Certifying the spin gap of an acyclic C₁₂H₁₄ non-Kekulé diradical in the Hubbard model

The molecule is C₁₂H₁₄, with the SMILES [CH2]C=C(C=C)C([CH2])=CC=CC=C. Its 12 carbons, numbered in that order, have one π orbital each, and the 11 bonds are 1–2–3–4–5, 6–7, 8–9–10–11–12, 3–6 and 6–8. The Hamiltonian is H = −t Σ hᵢⱼ + U Σ nᵢ↑nᵢ↓, where hᵢⱼ = Σσ (c†ᵢσ cⱼσ + h.c.) hops along a bond. Here t = 1 and U = 1, so energies are in units of t.

For 12 π electrons in this finite lattice model, E(S) is the lowest energy with total spin S. Which spin lies lowest, and by how much?

Bounds are rounded outwards (lower ones down, upper ones up). Gaps and ratios come from the rounded numbers.

The Hückel levels are ±2.157, ±1.732, ±1.314, ±1, ±0.789 and 0 (twice), so 12 free electrons leave an open shell, with two in the two orbitals at 0. That level is spanned by |1⟩ − |3⟩ + |5⟩ + |7⟩ and |1⟩ − |3⟩ + |5⟩ + |8⟩ − |10⟩ + |12⟩. Atoms 1, 3, 5, 7, 8, 10 and 12 form one sublattice, against five in the other, so Lieb's theorem gives S = 1, but not the size of the gap. The table has the first four of the seven possible spins.

S | multiplets | free electrons | E(S) ≤ (Lanczos vector)
0 | 226,512 | −13.98 | −11.300
1 | 382,239 | −13.98 | −11.371
2 | 196,625 | −12.41 | −10.066
3 | 44,044 | −10.41 | −8.452

The trial states suggest Δ = E(0) − E(1) ≈ 0.071, but a positive lower bound on Δ needs a lower bound on E(0) above −11.371. We minimize ⟨H⟩ over moments for which ⟨A†B⟩ is a positive semidefinite matrix, and verify the dual solution in interval arithmetic. The sector enters as ⟨A†Z⟩ = 0 for Z = Σnᵢ − 12 and the total Sᶻ − S and S⁺, which annihilate a multiplet's top state. Moments are averaged over particle–hole conjugation and the symmetry (1↔5, 2↔4). Rung 0 draws A and B from 1, cᵢσ, nᵢ, nᵢ↑nᵢ↓, cᵢ↑cᵢ↓ and the spins Sᵢ, and each later rung adds a family, all together with adjoints, spin-rotated images and i ↔ j.

rung | added | moments | seconds | E(0) ≥ | E(1) ≥ | Δ ≥ | Δ ≤
0 | – | 227 and 402 | 0.4 | −13.984 | −13.984 | −2.613 | 2.684
1 | nᵢ↓cᵢ↑ on the 12 atoms | 296 and 544 | 0.4 | −11.735 | −11.511 | −0.364 | 0.211
2 | Sᶻᵢcⱼ↑ + S⁻ᵢcⱼ↓ on the 11 bonds | 515 and 1012 | 2.1 | −11.509 | −11.431 | −0.138 | 0.131
3 | Sᶻᵢcₖ↑ + S⁻ᵢcₖ↓ on the 12 pairs i, k two bonds apart | 899 and 1824 | 7.0 | −11.462 | −11.410 | −0.091 | 0.110
4 | c†ⱼ↓cᵢ↑cᵢ↓ on the 11 bonds | 1349 and 2770 | 18 | −11.454 | −11.405 | −0.083 | 0.105
5 | c†ᵢσ cⱼσ′ and cᵢσ cⱼσ′ on the 11 bonds | 1580 and 3309 | 28 | −11.434 | −11.394 | −0.063 | 0.094
6 | nᵢcⱼ↑ on the 11 bonds | 2124 and 4444 | 72 | −11.418 | −11.385 | −0.047 | 0.085

No rung proves Δ > 0: the last leaves 0.118 between the bounds on E(0), which is 1.7 times the expected gap. The differences of each rung's two lower bounds, −0.224, −0.078, −0.052, −0.049, −0.040 and −0.033 from rung 1 on, are only estimates, and rungs 1, 2, 3, 4, 5 and 6 have the sign opposite to the trial states'.

Fixing Sᶻ = 0 alone could never prove this order, since the triplet has such a component too. At rung 3 the bound with no condition on the spin is −11.471, against −11.462 for S = 0.

Some uncertified moments at rung 6, beside the symmetry-averaged trial states', are:

moment | S = 0, optimum | S = 0, trial | S = 1, optimum | S = 1, trial
⟨Sᶻ₁⟩ | 0.000 | 0.000 | 0.153 | 0.154
⟨Sᶻ₂⟩ | 0.000 | 0.000 | −0.029 | −0.030
⟨Sᶻ₃⟩ | 0.000 | 0.000 | 0.148 | 0.150
⟨Sᶻ₆⟩ | 0.000 | 0.000 | −0.031 | −0.034
⟨Sᶻ₇⟩ | 0.000 | 0.000 | 0.238 | 0.238
⟨Sᶻ₈⟩ | 0.000 | 0.000 | 0.152 | 0.155
⟨Sᶻ₉⟩ | 0.000 | 0.000 | −0.031 | −0.035
⟨Sᶻ₁₀⟩ | 0.000 | 0.000 | 0.149 | 0.151
⟨h₁₂⟩ | 1.601 | 1.585 | 1.615 | 1.618
⟨h₂₃⟩ | 1.021 | 1.040 | 1.008 | 1.007
⟨h₃₆⟩ | 0.899 | 0.799 | 0.893 | 0.890
⟨h₆₇⟩ | 1.351 | 1.533 | 1.357 | 1.367
⟨h₆₈⟩ | 0.987 | 0.884 | 0.982 | 0.976
⟨h₈₉⟩ | 1.331 | 1.390 | 1.314 | 1.317
⟨h₉,₁₀⟩ | 1.251 | 1.195 | 1.267 | 1.270
⟨h₁₀,₁₁⟩ | 1.098 | 1.118 | 1.082 | 1.077
electrons per orbital at −1.000 | 1.973 | 1.973 | 1.972 | 1.973
electrons per orbital at −0.789 | 1.967 | 1.962 | 1.960 | 1.968
electrons per orbital at 0.000 | 1.000 | 1.000 | 1.000 | 1.000
electrons per orbital at 0.789 | 0.033 | 0.038 | 0.040 | 0.032

For other values of U the first rungs give these lower bounds on Δ.

U | E(1) ≤ | E(0) ≤ | difference | rung 1 | rung 2 | rung 3
2 | −9.249 | −9.144 | 0.105 | −0.701 | −0.279 | −0.175
4 | −6.333 | −6.225 | 0.108 | −1.100 | −0.447 | −0.254
8 | −3.627 | −3.554 | 0.073 | −1.106 | −0.414 | −0.188
16 | −1.891 | −1.851 | 0.040 | −0.737 | −0.248 | −0.084